Lowest level of a quantum-well structure with 450 meV barriers

In this cross-section the outer rectangles reach to infinity. The inner columns are 8, 4 and 4 nm wide, and the inner rows, from the top, 5 and 8 nm high.

  1    2   [3]   4    5
  6   [7]  [8]   9   10
 11  [12] [13] [14]  15
 16   17  [18] [19]  20

Brackets mark the well material, with V = 0 and effective mass m = 0.025. Elsewhere V = 450 meV and m = 0.067. Bound the lowest level E of −∇·c∇ + V in the plane, where c = (38.1/m) meV·nm², and its binding energy below the continuum of the quantum wells. Where is the coarse lower bound's slack?

Bounds, including those on the binding energy, are rounded outwards (lower ones down, upper ones up). Gaps and binding energies come from the printed bounds.

In meV and nm, c = 1524 in the well and 568.7 outside. Motion along any one column or row costs at least that line's one-dimensional lowest level ε.

line | well widths | ε ≥
column 1, 6, 11, 16 | no well | 450
column 2, 7, 12, 17 | 13 nm | 42.4
column 3, 8, 13, 18 | unbounded | 0
column 4, 9, 14, 19 | unbounded | 0
column 5, 10, 15, 20 | no well | 450
row 1, 2, 3, 4, 5 | 4 nm | 169.2
row 6, 7, 8, 9, 10 | 12 nm | 47.4
row 11, 12, 13, 14, 15 | 16 nm | 31.4
row 16, 17, 18, 19, 20 | 8 nm | 80.3

The outermost lines put the continuum's edge between 80.393 and 80.394. With ε as the potential along the other axis, and the smaller c throughout, the adiabatic bound is E ≥ 31.9 by columns and 50.8 by rows. Hard walls around a 12×13 nm rectangle give E ≤ 1524×313π²/24336 ≤ 193.5, too high to show binding.

Hersch's method gives each shared border its own number p, and adds p∫ψ² over that border to the energy on one side and −p∫ψ² on the other, which changes nothing in total. Each rectangle then separates into intervals with these Robin coefficients at their ends (c∂ψ/∂n + pψ = 0), and E is at least the lowest rectangle's level. The table gives each interval's two coefficients and its ground state, with rounded constants and coordinates measured within the rectangle, and adds up the exact levels, each rounded down.

rectangle | x ends: ground state | y ends: ground state | level ≥
1 | (open, −180): exp(0.317x) | (−430, open): exp(−0.756y) | 450 − 57.0 − 325.2 = 67.8
2 | (180, −170): sinh(0.299x + 1.8) | (−430, open): exp(−0.756y) | 450 − 50.8 − 325.2 = 74.0
3 | (170, 460): cos(0.292x − 0.37) | (−310, open): exp(−0.203y) | 129.7 − 63.1 = 66.6
4 | (−460, 460): exp(−0.809x) | (−30, open): exp(−0.0528y) | 450 − 372.2 − 1.6 = 76.2
5 | (−460, open): exp(−0.809x) | (−60, open): exp(−0.106y) | 450 − 372.2 − 6.4 = 71.4
6 | (open, −480): exp(0.844x) | (−40, 430): sin(0.194(5−y) + 0.25) | 450 − 405.2 + 21.4 = 66.2
7 | (480, 20): sin(0.151x + 0.45) | (−90, 430): sin(0.142(5−y) + 0.47) | 34.8 + 30.7 = 65.5
8 | (−20, 370): cos(0.203x + 0.065) | (−140, 310): sin(0.0553(5−y) + 0.27) | 62.5 + 4.6 = 67.1
9 | (−370, 270): cosh(0.652(4−x) + 0.93) | (−280, 30): cosh(0.498(5−y) + 0.11) | 450 − 241.6 − 141.0 = 67.4
10 | (−270, open): exp(−0.475x) | (−380, 60): cosh(0.669(5−y) + 0.16) | 450 − 128.2 − 254.9 = 66.9
11 | (open, −480): exp(0.844x) | (460, 40): sin(0.206y + 0.25) | 450 − 405.2 + 24.1 = 68.9
12 | (480, −20): sin(0.134x + 0.40) | (310, 90): cos(0.158y − 0.91) | 27.3 + 38.1 = 65.4
13 | (20, 140): cos(0.155x − 0.085) | (120, 140): cos(0.138y − 0.52) | 36.5 + 29.0 = 65.5
14 | (−140, 480): sin(0.143(4−x) + 0.43) | (80, 280): cos(0.152y − 0.33) | 31.3 + 35.0 = 66.3
15 | (−480, open): exp(−0.844x) | (30, 380): sin(0.194(8−y) + 0.28) | 450 − 405.2 + 21.4 = 66.2
16 | (open, −30): exp(0.0528x) | (open, −460): exp(0.809y) | 450 − 1.6 − 372.2 = 76.2
17 | (30, −350): cosh(0.616x + 0.086) | (open, −310): exp(0.545y) | 450 − 215.5 − 169.0 = 65.5
18 | (350, 30): cos(0.222x − 0.80) | (open, −120): exp(0.0787y) | 75.3 − 9.5 = 65.8
19 | (−30, 460): cos(0.215x + 0.091) | (open, −80): exp(0.0525y) | 70.5 − 4.2 = 66.3
20 | (−460, open): exp(−0.809x) | (open, −30): exp(0.0528y) | 450 − 372.2 − 1.6 = 76.2

Hence E ≥ 65.4, set by rectangle 12. Subdividing tightens this. Each row below uses the optimal p on its grid for the lower bound, and Rayleigh–Ritz with piecewise biquadratic functions for the upper one. Those end in exponential tails.

parts per inner side | per open side | numbers p | lower | upper | gap/binding | time
1 | 1 | 31 | 66.07 | 78.21 | 115% | 9 ms
2 | 2 | 142 | 68.92 | 70.57 | 16% | 30 ms
4 | 4 | 604 | 69.58 | 69.95 | 3.5% | 80 ms
8 | 8 | 2488 | 69.792 | 69.883 | 0.87% | 0.4 s
16 | 17 | 10676 | 69.853 | 69.877 | 0.23% | 3.0 s

It binds by 10.516 to 10.541 meV (the table divides by the first), where the adiabatic bound allows 29.6 and the certificate 15.0.

With undivided rectangles, the best p makes all 20 levels equal, and their Lagrange multipliers act as probabilities. On the best trial state the 20 inequalities have a total slack of 69.877 − 66.07 ≈ 3.8. The shares, uncertified, are:

rectangle | multiplier | trial probability | slack
12 | 26.3% | 26.7% | 7.9%
13 | 19.3% | 20.6% | 8.5%
7 | 10.7% | 11.2% | 0.3%
18 | 12.3% | 10.4% | 6.3%
14 | 9.3% | 10.1% | 3.9%
19 | 10.7% | 9.0% | 1.8%
8 | 5.7% | 6.1% | 1.6%
17 | 1.4% | 1.6% | 47.5%
3 | 1.2% | 0.9% | 2.2%
9 | 0.6% | 0.8% | 10.8%
20 | 0.7% | 0.6% | <0.1%
15 | 0.5% | 0.6% | 0.5%
2 | 0.5% | 0.6% | 6.5%
16 | <0.1% | <0.1% | 0.8%
the other six together | 0.8% | 0.8% | 1.4%